Free energy of the Ising antiferromagnet in a field on the bilayer Lieb lattice

The infinite bilayer Lieb lattice has sites A to F in each cell (x,y). The bonds are A–B, A–C, A–C(−1,0), A–E, A–E(0,−1), B–D, B–D(−1,0), B–F, B–F(0,−1), C–D, E–F and their translates, where a bare letter means cell 0. Each site has a spin + or −, and δᵢⱼ is 1 for equal spins and 0 otherwise, while uᵢ is 1 for + and 0 for −. The Boltzmann weight has a factor (3/5)^δᵢⱼ for each bond and 2^uᵢ for each site. Up to a shift of the energy's zero, that is H = −ΣJσᵢσⱼ − hΣσᵢ with βJ = −0.255 and βh = 0.347. Z sums these weights on a box of N sites with free boundaries. Bound p = lim (ln Z)/N, which is −βf per site.

Bounds are rounded outwards (lower ones down, upper ones up). Gaps and percentages come from the printed numbers.

Give the states +, − independent probabilities (6/11, 5/11) on A and B; (5/8, 3/8) on C, D, E and F. By Gibbs–Bogoliubov, p is at least any state's entropy plus its mean log weight, here 0.6707 + 0.9429 ln(3/5) + (79/132) ln 2, so p ≥ 0.6038.

Order the sites by y, then x, then letter, and write the weight as a product of one factor W per site, which depends on that site and on a few earlier ones, its shield. Summing over the last site turns its W into a number R(shield), and so on backwards, so each site multiplies Z by between min R and max R. Moving a positive factor from some sites in one W to their translates in another leaves p unchanged, and can make R more even. Each site is numbered 0, and its shield 1, 2, … is the first k of its list, but always includes those before the semicolon, with which it interacts.
A: C(−1,0), E(0,−1); D(−1,0), F(0,−1), E(1,−1), F(1,−1), E(−1,0), E(2,−1), F(−1,0)
B: A, D(−1,0), F(0,−1); F(1,−1), E(1,−1), F(−1,0), F(2,−1), E(−1,0), E(2,−1)
C: A; E(1,−1), B, F(1,−1), E(2,−1), F(2,−1), E(3,−1), F(3,−1), E(−1,0)
D: C, B; F(1,−1), E(1,−1), F(2,−1), E(2,−1), F(3,−1), E(3,−1), A
E: A; B, E(−1,0), F(−1,0), E(−2,0), C, E(1,−1), F(−2,0), D
F: E, B; F(−1,0), E(−1,0), F(−2,0), D, F(1,−1), E(−2,0), C

With nothing moved, only the sites that interact with site 0 matter.
A: W = (3/5)^(δ₀₁ + δ₀₂) · 2^u₀, so R(++) = 18/25 + 1 = 43/25, R(+−) = R(−+) = 6/5 + 3/5 = 9/5, R(−−) = 2 + 9/25 = 59/25.
B: W = (3/5)^(δ₀₁ + δ₀₂ + δ₀₃) · 2^u₀, so R(+++) = 54/125 + 1 = 179/125, R(++−) = R(+−+) = R(−++) = 18/25 + 3/5 = 33/25, R(+−−) = R(−+−) = R(−−+) = 6/5 + 9/25 = 39/25, R(−−−) = 2 + 27/125 = 277/125.
C: W = (3/5)^δ₀₁ · 2^u₀, so R(+) = 6/5 + 1 = 11/5, R(−) = 2 + 3/5 = 13/5.
D: W = (3/5)^(δ₀₁ + δ₀₂) · 2^u₀, so R(++) = 18/25 + 1 = 43/25, R(+−) = R(−+) = 6/5 + 3/5 = 9/5, R(−−) = 2 + 9/25 = 59/25.
E: W = (3/5)^δ₀₁ · 2^u₀, so R(+) = 6/5 + 1 = 11/5, R(−) = 2 + 3/5 = 13/5.
F: W = (3/5)^(δ₀₁ + δ₀₂) · 2^u₀, so R(++) = 18/25 + 1 = 43/25, R(+−) = R(−+) = 6/5 + 3/5 = 9/5, R(−−) = 2 + 9/25 = 59/25.
Hence 43/25 × 33/25 × 11/5 × 43/25 × 11/5 × 43/25 ≤ e^(6p) ≤ 59/25 × 277/125 × 13/5 × 59/25 × 13/5 × 59/25, and 0.580 ≤ p ≤ 0.881.

At k = 1, move factors from 1 of A to 0 of C; 2 of A to 0 of E; 1 of B to 0 of A; 3 of B to 0 of F; 1 of C to 0 of A; 2 of D to 0 of B; 1 of D to 0 of C; 1 of E to 0 of A; 2 of F to 0 of B and 1 of F to 0 of E.
A: W = (3/5)^(δ₀₁ + δ₀₂) · 2^u₀ · (11/10)^(u₁ + u₂) · (9/10)^u₀ · (8/9)^(2u₀), so R(++) = 0.620 + 1.210 = 1.830, R(+−) = R(−+) = 0.939 + 0.660 = 1.599, R(−−) = 1.422 + 0.360 = 1.782.
B: W = (3/5)^(δ₀₁ + δ₀₂ + δ₀₃) · 2^u₀ · (10/9)^(u₁ + u₃) · (6/7)^u₀ · (7/8)^u₀, so R(+++) = 2/5 + 100/81 = 662/405, R(++−) = R(−++) = 3/5 + 2/3 = 19/15, R(+−+) = 2/3 + 20/27 = 38/27, R(+−−) = R(−−+) = 1 + 2/5 = 7/5, R(−+−) = 9/10 + 9/25 = 63/50, R(−−−) = 3/2 + 27/125 = 429/250.
C: W = (3/5)^δ₀₁ · 2^u₀ · (10/11)^u₀ · (9/8)^u₁ · (6/7)^u₀, so R(+) = 81/77 + 9/8 = 1341/616, R(−) = 120/77 + 3/5 = 831/385.
D: W = (3/5)^(δ₀₁ + δ₀₂) · 2^u₀ · (7/6)^(u₁ + u₂), so R(++) = 49/50 + 49/36 = 2107/900, R(+−) = R(−+) = 7/5 + 7/10 = 21/10, R(−−) = 2 + 9/25 = 59/25.
E: W = (3/5)^δ₀₁ · 2^u₀ · (10/11)^u₀ · (9/8)^u₁ · (7/8)^u₀, so R(+) = 189/176 + 9/8 = 387/176, R(−) = 35/22 + 3/5 = 241/110.
F: W = (3/5)^(δ₀₁ + δ₀₂) · 2^u₀ · (9/10)^u₀ · (8/7)^(u₁ + u₂), so R(++) = 0.846 + 1.306 = 2.152, R(+−) = R(−+) = 1.234 + 0.686 = 1.920, R(−−) = 1.800 + 0.360 = 2.160.
Hence, rounding outwards, 1.598 × 63/50 × 831/385 × 21/10 × 241/110 × 1.920 ≤ e^(6p) ≤ 1.830 × 429/250 × 1341/616 × 59/25 × 387/176 × 2.160, and 0.607 ≤ p ≤ 0.724.

Next, arbitrary moved factors are optimized for each side separately, the lower one by a local search. The upper bound is then the Markov entropy decomposition, which replaces the entropy per site by that of a site given its shield. Gaps are relative to Δ = p − 0.5715, the gain over uniformly random states, which is 0.0901 at the midpoint of the best bounds.
k | shield states | p ≥ | p ≤ | gap/Δ | time
1 | 24 | 0.631 | 0.712 | 90% | 0.2 s
2 | 28 | 0.639 | 0.697 | 64% | 0.2 s
3 | 48 | 0.646 | 0.677 | 34% | 0.2 s
4 | 96 | 0.6578 | 0.6654 | 8.4% | 0.2 s
5 | 192 | 0.6595 | 0.6639 | 4.9% | 0.3 s
6 | 384 | 0.6609 | 0.6624 | 1.7% | 0.5 s
7 | 768 | 0.6610 | 0.6623 | 1.4% | 2 s
8 | 1,536 | 0.66120 | 0.66205 | 0.94% | 3 s
9 | 3,072 | 0.66136 | 0.66185 | 0.54% | 16 s

The Bethe approximation, 0.6591, lies 2.5% of Δ below the best lower bound. At k = 6, the upper bound is 0.881 with nothing moved, 0.7120 with one-site factors, 0.6639 with pairs, 0.6625 with triples and 0.6624 with four-site factors, as with all factors.

The local distribution that attains the k = 9 upper bound has, uncertified, ⟨δᵢⱼ⟩ = 0.381 and ⟨uᵢ⟩ = 0.581, against 0.514 and 0.598 in the product state. With the weight 2^(uᵢ) changed to w^(uᵢ), w = 40/21 gives p ≤ 0.63365 and w = 21/10 gives p ≤ 0.69032. As p is convex in ln w, with slope ⟨uᵢ⟩, chords to p ≥ 0.66136 prove 0.567 ≤ ⟨uᵢ⟩ ≤ 0.594, averaged over sites.